Free energy of fully packed loops (the F model) on the square lattice

Each edge of the infinite square lattice is empty (0) or carries a bond (1). A vertex has Boltzmann weight 1 with two bonds in line; 2 with two bonds at a right angle; and is otherwise forbidden. Bound κ = lim Z^(1/N), where Z sums these weights on a rectangle of N vertices, with the outgoing edges free. The free energy per vertex is −kT ln κ.

Bounds are rounded outwards (lower ones down, upper ones up), and the gaps between them come from the printed numbers.

Let λₙ and μₙ be the growth factors of Z per row on an open strip and on a cylinder, with rows of n vertices. Building Z column by column instead uses a matrix S that is symmetric, because the weights are mirror symmetric. Rayleigh's principle for S, with half of a strip as trial vector, gives κ^(n−m) ≥ λₙ/λₘ for even m < n, and tr Sⁿ gives κⁿ ≤ μₙ for even n (Calkin–Wilf).

Each growth factor is the top eigenvalue of a transfer matrix T, in which a row stands for the n edges that lead to the next. Rows equivalent under spatial symmetry or exchanging 0 with 1 form one class. Entry (i, j) sums the weights of all rows of class j that can follow one of class i. Rows that are forbidden, or that nothing can follow, are left out.

With no vertices a row is one free edge, so λ₀ = 2.
Strip of 1, on 0 alone: λ₁ = 5.
Strip of 2, on 00, 01: T = [9 4; 4 8], so λ₂ = (17 + √65)/2 ≈ 12.531.
Cylinder of 2, joined both ways round, on 00, 01: T = [9 0; 0 8], so μ₂ = 9.
Strip of 3, on 000, 001, 010: T = [17 12 4; 6 22 4; 4 8 16] has the characteristic factor x³ − 55x² + 878x − 4320, so λ₃ ≈ 31.451.
Cylinder of 3, on 000, 001: T = [1 12; 4 8], so μ₃ = (9 + √241)/2 ≈ 12.262.
Strip of 4, on 0000, 0001, 0010, 0011, 0101, 0110: T = [33 20 16 8 0 8; 10 36 8 10 8 8; 8 8 36 8 8 8; 8 20 16 32 0 8; 0 16 16 0 32 0; 8 16 16 8 0 32] maps (48, 43, 39, 47, 28, 44) to (3796, 3386, 3084, 3724, 2208, 3480), so 3386/43 ≤ λ₄ ≤ 3724/47. Numerically, λ₄ ≈ 79.005.
Cylinder of 4, on 0000, 0001, 0011, 0101: T = [33 0 16 0; 0 44 0 0; 8 0 40 0; 0 0 0 32] has the characteristic factor x² − 73x + 1192, so μ₄ = (73 + √561)/2 ≈ 48.343.
Strip of 5, on 00000, 00001, 00010, 00011, 00100, 00101, 00110, 01001, 01010, 01110: T = [65 36 32 24 16 0 24 16 0 4; 18 76 4 26 8 16 20 24 0 16; 16 4 72 20 4 16 16 16 16 8; 12 26 20 82 8 16 28 16 0 4; 16 16 8 16 64 32 32 16 0 4; 0 16 16 16 16 72 0 16 16 8; 12 20 16 28 16 0 76 24 0 16; 8 24 16 16 8 16 24 80 0 0; 0 0 32 0 0 32 0 0 64 16; 4 32 16 8 4 16 32 0 16 64] maps (40, 37, 30, 38, 36, 26, 38, 33, 17, 31) to (7944, 7392, 5924, 7578, 7084, 5176, 7516, 6552, 3376, 6160), so 7084/36 ≤ λ₅ ≤ 7392/37. Numerically, λ₅ ≈ 198.58.
Cylinder of 6, on 000000, 000001, 000011, 000101, 000111, 001001, 001011, 010101: T = [129 0 120 0 0 48 0 0; 0 168 0 0 36 0 64 0; 20 0 220 0 0 48 0 0; 0 0 0 208 0 0 0 0; 0 72 0 0 136 0 64 0; 16 0 96 0 0 160 0 0; 0 64 0 0 32 0 160 0; 0 0 0 0 0 0 0 128] has the characteristic factor x³ − 509x² + 76444x − 3577728, so μ₆ ≈ 284.52.

Each eigenvalue lies between a Rayleigh quotient and the largest ratio (Tv)ᵢ/vᵢ of a positive vector (Collatz–Wielandt), and what follows uses those enclosures unrounded, or the exact values. The table skips some odd n, takes the best m, and gives the least gap so far in ln κ over the estimated entropy, Δ ≈ 0.38 per vertex.
n | m | κ ≥ | κ ≤ | gap/Δ | time
1 | 0 | 2.5000 | – | – | <0.01 s
2 | 0 | 2.5031 | 3.0000 | 48% | <0.01 s
3 | 2 | 2.5098 | – | 47% | <0.01 s
4 | 2 | 2.5109 | 2.6369 | 13% | <0.01 s
5 | 4 | 2.5134 | – | 13% | <0.01 s
6 | 4 | 2.5139 | 2.5646 | 5.3% | <0.01 s
8 | 6 | 2.5155 | 2.5419 | 2.7% | <0.01 s
10 | 8 | 2.5163 | 2.5326 | 1.7% | 0.01 s
12 | 10 | 2.5168 | 2.5280 | 1.2% | 0.04 s
14 | 12 | 2.5172 | 2.5253 | 0.85% | 0.2 s
16 | 14 | 2.5174 | 2.5237 | 0.66% | 0.8 s

Parity matters here: μ₃^(1/3) = 2.306 is below κ.

Altogether 0.9232 ≤ ln κ ≤ 0.9258. With all weights raised to the powers 1 ∓ 0.2, μ₁₆ gives κ ≤ 2.2672 and κ ≤ 2.8192. As ln κ is convex in that power, chords to κ ≥ 2.5174 bound its slope, the mean log weight per vertex: 0.523 ≤ ⟨ln w⟩ ≤ 0.567. So the entropy has 0.356 ≤ ln κ − ⟨ln w⟩ ≤ 0.403.